Where Temple's bound loses for ¹Σ⁺, ³Σ⁺ and ³Π in LiHe₂H⁶⁺ (line, R = 0.8 bohr)

Two electrons move in the continuum around fixed nuclei: He(1), He(2), Li and H lie on a line in that order, with spacing R, where R = 0.8. In atomic units Ĥ = h₁ + h₂ + 1/r₁₂, with h = −∇²/2 − 2/r_He(1) − 2/r_He(2) − 3/r_Li − 1/r_H. Energies omit the nuclear repulsion, 3/0.8 + 4/0.8 + 6/0.8 + 2/1.6 + 6/1.6 + 2/2.4 ≈ 22.083. The point group is C∞v, of whose rotations about the z axis only multiples of 45° are used to sort the states. In each of the sectors ¹Σ⁺ (totally symmetric), ³Σ⁺ and ³Π (transforming like x), the levels are E₀ ≤ E₁ ≤ …, with each multiplet counted once. How is a trial function's residual spread over kinetic energy, and what does weighting it gain?

Bounds are rounded outwards (lower ones and ρ down, upper ones up), and gaps and percentages come from the printed numbers. Gaps, w and w·m are rounded up, and shares of ‖r‖² down.

Certified lower bounds on the levels of h include −9.768 (1σ), −7.431 (2σ), −5.061 (3σ), −4.782 (1π), −3.968 (4σ), −3.376 (2π) and −2.558 (3π). Their sums bound the levels of Ĥ, as the repulsion is positive. Bazley's projection, 1/r₁₂ ≥ (Q r₁₂ Q)⁻¹ with Q spanned by the pairs of 40 orbitals, restores part of it:

sector | some low configurations without repulsion | Bazley's E₀ ≥ | Bazley's E₁ ≥
¹Σ⁺ | (1σ)² −19.536, 1σ 2σ −17.199, (2σ)² −14.862 | −17.998 | −15.881
³Σ⁺ | 1σ 2σ −17.199, 1σ 3σ −14.829, 1σ 4σ −13.736 | −16.322 | −14.007
³Π | 1σ 1π −14.550, 1σ 2π −13.144, 1σ 3π −12.326 | −13.675 | −12.459

For a normalized ψ of K symmetrized correlated Gaussians, λ = ⟨Ĥ⟩ is an upper bound and r = (Ĥ − λ)ψ is the residual. If λ < ρ ≤ E₁, then (Ĥ − E₀)(Ĥ − ρ) ≥ 0, which gives Temple's E₀ ≥ λ − ‖r‖²/(ρ − λ). Even with half its kinetic energy, h is certified to stay above −15.2. So with T the electrons' kinetic energy and any s > 0, Ĥ + c ≥ (T + s)/2 for c = 30.4 + s/2. Dividing the product by Ĥ + c discounts the residual's short wavelengths, and gives the weighted bound E₀ ≥ λ − μ(ρ + c)/(ρ − λ) for a certified μ ≥ 2⟨r|(T + s)⁻¹|r⟩. Both norms are rounded up far enough to cover the rounding of λ.

Both norms come from m(t) = ⟨r|exp(−tT)|r⟩, in which kinetic energies above about 1/t are damped: ‖r‖² = m(0), and μ must be at least 2∫exp(−st)m(t)dt over t > 0. That integrand is convex, so trapezoids overestimate it, and any μ ≥ Σ w·m will do. The weight w is exp(−st) times the lengths of the intervals beside t, with 2/s for the unbounded one. Each sector's first table has m for several bases, and that sum for the largest, all rounded up. Its second compares some smaller bases' gaps with their error, estimated by the height δ of their λ above the best one.

¹Σ⁺ has ρ = −15.881, s = 5 and c = 32.9:

t | m, K = 16 | m, K = 64 | m, K = 256 | w | w·m
0 | 15.9 | 3.37 | 0.593 | 1.00×10⁻⁶ | 5.93×10⁻⁷
1×10⁻⁶ | not computed | not computed | 0.0935 | 5.00×10⁻⁶ | 4.68×10⁻⁷
5×10⁻⁶ | not computed | not computed | 0.0323 | 1.90×10⁻⁵ | 6.14×10⁻⁷
2×10⁻⁵ | not computed | 0.844 | 0.0121 | 9.50×10⁻⁵ | 1.15×10⁻⁶
0.0001 | not computed | 0.363 | 0.00383 | 0.000480 | 1.84×10⁻⁶
0.0005 | 3.74 | 0.134 | 0.00117 | 0.00190 | 2.23×10⁻⁶
0.002 | 1.47 | 0.0496 | 0.000381 | 0.00941 | 3.59×10⁻⁶
0.01 | 0.368 | 0.0114 | 8.59×10⁻⁵ | 0.0457 | 3.93×10⁻⁶
0.05 | 0.0644 | 0.00148 | 9.49×10⁻⁶ | 0.148 | 1.41×10⁻⁶
0.2 | 0.00725 | 0.000178 | 9.40×10⁻⁷ | 0.203 | 1.91×10⁻⁷

The sum is at most 1.61×10⁻⁵. With μ = 1.61×10⁻⁵ and λ = −17.898742 the gap is 1.61×10⁻⁵·17.019/2.017742 ≤ 0.000136, against Temple's 0.593/2.017742 ≤ 0.294. So E₀ ∈ [−17.898878, −17.898742].

K | λ | δ | ‖r‖² | μ | Temple gap/δ | weighted gap/δ
1 | −16.686 | 1.21 | 42.3 | 1.76 | 43 | 31
2 | −17.317 | 0.582 | 40.4 | 0.892 | 48 | 18
4 | −17.644 | 0.255 | 33.7 | 0.462 | 75 | 17
8 | −17.814 | 0.0847 | 24.3 | 0.172 | 148 | 18
16 | −17.873 | 0.0257 | 15.9 | 0.0570 | 311 | 19

³Σ⁺ has ρ = −14.007, s = 5 and c = 32.9:

t | m, K = 16 | m, K = 64 | m, K = 256 | w | w·m
0 | 14.8 | 3.40 | 0.497 | 5.00×10⁻⁶ | 2.49×10⁻⁶
5×10⁻⁶ | not computed | not computed | 0.0311 | 2.00×10⁻⁵ | 6.22×10⁻⁷
2×10⁻⁵ | not computed | 0.992 | 0.0123 | 9.50×10⁻⁵ | 1.17×10⁻⁶
0.0001 | not computed | 0.416 | 0.00410 | 0.000480 | 1.97×10⁻⁶
0.0005 | 3.92 | 0.135 | 0.00137 | 0.00190 | 2.61×10⁻⁶
0.002 | 1.69 | 0.0477 | 0.000494 | 0.00941 | 4.65×10⁻⁶
0.01 | 0.437 | 0.0119 | 0.000119 | 0.0457 | 5.44×10⁻⁶
0.05 | 0.0644 | 0.00148 | 1.31×10⁻⁵ | 0.148 | 1.94×10⁻⁶
0.2 | 0.00653 | 0.000167 | 8.85×10⁻⁷ | 0.203 | 1.80×10⁻⁷

The sum is at most 2.11×10⁻⁵. With μ = 2.11×10⁻⁵ and λ = −16.301624 the gap is 2.11×10⁻⁵·18.893/2.294624 ≤ 0.000174, against Temple's 0.497/2.294624 ≤ 0.217. So E₀ ∈ [−16.301798, −16.301624].

K | λ | δ | ‖r‖² | μ | Temple gap/δ | weighted gap/δ
1 | −15.153 | 1.15 | 37.8 | 1.62 | 29 | 23
2 | −15.676 | 0.626 | 35.6 | 0.870 | 34 | 16
4 | −16.004 | 0.298 | 34.2 | 0.525 | 57 | 17
8 | −16.194 | 0.108 | 24.1 | 0.202 | 102 | 16
16 | −16.274 | 0.0276 | 14.8 | 0.0618 | 237 | 19

³Π has ρ = −12.459, s = 10 and c = 35.4 (its Gaussians also reach ³Φ, which Bazley's bound puts above −11.418):

t | m, K = 16 | m, K = 64 | m, K = 256 | w | w·m
0 | 8.69 | 2.29 | 0.417 | 2.00×10⁻⁵ | 8.34×10⁻⁶
2×10⁻⁵ | not computed | 0.596 | 0.0184 | 0.000100 | 1.84×10⁻⁶
0.0001 | 4.23 | 0.218 | 0.00719 | 0.000480 | 3.46×10⁻⁶
0.0005 | 1.81 | 0.0849 | 0.00290 | 0.00190 | 5.51×10⁻⁶
0.002 | 0.705 | 0.0323 | 0.00137 | 0.00932 | 1.28×10⁻⁵
0.01 | 0.212 | 0.00949 | 0.000494 | 0.0435 | 2.15×10⁻⁵
0.05 | 0.0391 | 0.00161 | 0.000102 | 0.116 | 1.19×10⁻⁵
0.2 | 0.00469 | 0.000155 | 1.24×10⁻⁵ | 0.0474 | 5.88×10⁻⁷

The sum is at most 6.60×10⁻⁵. With μ = 6.60×10⁻⁵ and λ = −13.65601 the gap is 6.60×10⁻⁵·22.941/1.19701 ≤ 0.00127, against Temple's 0.417/1.19701 ≤ 0.349. So E₀ ∈ [−13.65728, −13.65601].

K | λ | δ | ‖r‖² | μ | Temple gap/δ | weighted gap/δ
1 | −12.765 | 0.891 | 22.6 | 0.966 | 83 | 81
2 | −13.229 | 0.427 | 23.5 | 0.459 | 71 | 32
4 | −13.478 | 0.178 | 17.9 | 0.212 | 99 | 27
8 | −13.596 | 0.0600 | 11.9 | 0.0862 | 174 | 29
16 | −13.641 | 0.0150 | 8.69 | 0.0269 | 490 | 35

At most 2.72 m(t) of ‖r‖² can lie at kinetic energies T < 1/t, so the rest lies higher. That share is shown for the largest basis, using a lower bound on its ‖r‖². The table also gives the factors by which the error and the two norms fall as K grows, and the enclosure's width relative to the ionization energy (the ion's ground energy, from a separate trial function, less this level's upper bound: −9.762 + 17.898 = 8.136 for ¹Σ⁺, −9.762 + 16.301 = 6.539 for ³Σ⁺, −9.762 + 13.656 = 3.894 for ³Π).

sector | share of ‖r‖² | K | δ falls by | μ by | ‖r‖² by | width | seconds for the largest basis
¹Σ⁺ | 1 − 2.72·0.0323/0.592 ≥ 85% at T > 200000 | 4 → 16 | 9.9 | 8.1 | 2.1 | 0.0017% | 29
³Σ⁺ | 1 − 2.72·0.0311/0.496 ≥ 82% at T > 200000 | 4 → 16 | 11 | 8.5 | 2.3 | 0.0027% | 26
³Π | 1 − 2.72·0.0184/0.415 ≥ 87% at T > 50000 | 4 → 16 | 12 | 7.9 | 2.1 | 0.033% | 47